Anticommuting sets for the transverse-field Ising model on an infinite chain with second-neighbour bonds

Each site has a spin ½ with Pauli matrices X, Y, Z, and a string is a product of these. H is the sum of h over all shifts of the site numbers. Enclose the ground-state energy per site, e₀, for
  (a) h = Z₁Z₂ − 3Z₁Z₃ − 2X₁
  (b) h = Z₁Z₂ + Z₁Z₃ − 4X₁
  (c) h = −2Z₁Z₂ − Z₁Z₃ − X₁
  (d) h = 2Z₁Z₂ + 2Z₁Z₃ − 5X₁

Bounds are rounded outwards (lower ones down, upper ones up). Percentages come from the rounded numbers as printed.

(a) Giving each term its own lowest eigenvalue, e₀ ≥ −6. After averaging the state over shifts, a string and its shifts have the same mean. These terms anticommute:
  Z₁Z₂ with X₁, X₂
  Z₁Z₃ with X₁, X₃
A sum Σ aP of mutually anticommuting strings squares to Σ a², so it is at least −√(Σ a²). Splitting the terms into such groups,
  −2X₁ − 3Z₁Z₃ ≥ −√(4 + 9) = −√13
  Z₁Z₂ ≥ −1
and e₀ ≥ −1 − √13 ≥ −4.6056.

Putting a = ⟨P⟩ gives Σ⟨P⟩² ≤ 1 on any such set. These inequalities can be added with weights, even where the sets overlap. The weighted sets
  1 × {Z₁Z₂, X₁}
  3 × {Z₁Z₃, X₁}
add up to ⟨Z₁Z₂⟩² + 3⟨Z₁Z₃⟩² + 4⟨X₁⟩² ≤ 4. By Cauchy–Schwarz, with each squared coupling divided by its coefficient in that sum,
  ⟨h⟩² ≤ 4·(1 + 9/3 + 4/4) = 20,
so e₀ ≥ −2√5 ≥ −4.4722.

For an upper bound, take these blocks side by side (unnormalized, with Z = 1 on ↑), repeated every two sites:
  |↑⟩ + 7|↓⟩ on site 1, with ⟨X₁⟩ = 7/25, ⟨Z₁⟩ = −24/25
  7|↑⟩ + |↓⟩ on site 2, with ⟨X₂⟩ = 7/25, ⟨Z₂⟩ = 24/25
A term's mean is the product of its parts' means in the blocks. The terms of h and of its shift by 1 give e₀ ≤ [(−24/25)·(24/25) − 3·(−24/25)·(−24/25) − 2·(7/25) + (24/25)·(−24/25) − 3·(24/25)·(24/25) − 2·(7/25)]/2 = −4.2464.

Hence −4.4722 ≤ e₀ ≤ −4.2464, a gap of 5.3% of the trial energy's depth below the spectrum's mean (at 0). A ring of 12 sites gives −4.252 (uncertified).

(b) Term by term, e₀ ≥ −6. Grouping the terms,
  −4X₁ + Z₁Z₂ ≥ −√(16 + 1) = −√17
  Z₁Z₃ ≥ −1
and e₀ ≥ −1 − √17 ≥ −5.1232.

The weighted sets
  1 × {Z₁Z₂, X₁}
  1 × {Z₁Z₃, X₁}
add up to ⟨Z₁Z₂⟩² + ⟨Z₁Z₃⟩² + 2⟨X₁⟩² ≤ 2. By Cauchy–Schwarz,
  ⟨h⟩² ≤ 2·(1 + 1 + 16/2) = 20,
so e₀ ≥ −2√5 ≥ −4.4722.

For an upper bound, take the state, repeated every two sites:
  6|↑↑⟩ + 7|↑↓⟩ + 7|↓↑⟩ + 6|↓↓⟩ on sites 2 and 3, with ⟨X₂⟩ = ⟨X₃⟩ = 84/85, ⟨Z₂⟩ = ⟨Z₃⟩ = 0, ⟨Z₂Z₃⟩ = −13/85
The terms of h and of its shift by 1 give e₀ ≤ [−4·(84/85) − 13/85 − 4·(84/85)]/2 = −137/34 ≤ −4.0294.

Hence −4.4722 ≤ e₀ ≤ −4.0294, a gap of 11% of the trial energy's depth below the spectrum's mean (at 0). A ring of 12 sites gives −4.107.

(c) Term by term, e₀ ≥ −4. Grouping the terms,
  −X₁ − 2Z₁Z₂ ≥ −√(1 + 4) = −√5
  −Z₁Z₃ ≥ −1
and e₀ ≥ −1 − √5 ≥ −3.2361.

The weighted sets
  2 × {Z₁Z₂, X₁}
  1 × {Z₁Z₃, X₁}
add up to 2⟨Z₁Z₂⟩² + ⟨Z₁Z₃⟩² + 3⟨X₁⟩² ≤ 3. By Cauchy–Schwarz,
  ⟨h⟩² ≤ 3·(4/2 + 1 + 1/3) = 10,
so e₀ ≥ −√10 ≥ −3.1623.

For an upper bound, start from the uniform mixture with Z₁Z₂ = Z₂Z₃ = 1, repeated every two sites. With c = cos θ and s = sin θ, U = exp(iθG/2) has U†PU = cP + i·sPG if P anticommutes with G. Apply U, with all its repeats, in turn for
  G = Y₂Z₃, c₁ = 40/41, s₁ = −9/41
  G = Z₂Y₃, c₂ = 40/41, s₂ = −9/41
Only products of the fixed strings have nonzero means in the starting state, so ⟨Z₁Z₂⟩ = ⟨Z₂Z₃⟩ = c₁c₂ = 1600/1681, ⟨Z₁Z₃⟩ = c₂² = 1600/1681, ⟨X₁⟩ = −c₁s₂ = 360/1681, ⟨Z₂Z₄⟩ = c₁² = 1600/1681, ⟨X₂⟩ = −s₁c₂ = 360/1681. The terms of h and of its shift by 1 give e₀ ≤ [−2·(1600/1681) − 1600/1681 − 360/1681 − 2·(1600/1681) − 1600/1681 − 360/1681]/2 = −5160/1681 ≤ −3.0696.

Hence −3.1623 ≤ e₀ ≤ −3.0696, a gap of 3.0% of the trial energy's depth below the spectrum's mean (at 0). A ring of 12 sites gives −3.084.

(d) Term by term, e₀ ≥ −9. Grouping the terms,
  −5X₁ + 2Z₁Z₂ ≥ −√(25 + 4) = −√29
  2Z₁Z₃ ≥ −2
and e₀ ≥ −2 − √29 ≥ −7.3852.

The weighted sets
  1 × {Z₁Z₂, X₁}
  1 × {Z₁Z₃, X₁}
add up to ⟨Z₁Z₂⟩² + ⟨Z₁Z₃⟩² + 2⟨X₁⟩² ≤ 2. By Cauchy–Schwarz,
  ⟨h⟩² ≤ 2·(4 + 4 + 25/2) = 41,
so e₀ ≥ −√41 ≥ −6.4032.

For an upper bound, take the state, repeated every two sites:
  4|↑↑⟩ + 5|↑↓⟩ + 5|↓↑⟩ + 4|↓↓⟩ on sites 2 and 3, with ⟨X₂⟩ = ⟨X₃⟩ = 40/41, ⟨Z₂⟩ = ⟨Z₃⟩ = 0, ⟨Z₂Z₃⟩ = −9/41
The terms of h and of its shift by 1 give e₀ ≤ [−5·(40/41) + 2·(−9/41) − 5·(40/41)]/2 = −209/41 ≤ −5.0975.

Hence −6.4032 ≤ e₀ ≤ −5.0975, a gap of 26% of the trial energy's depth below the spectrum's mean (at 0). A ring of 12 sites gives −5.320.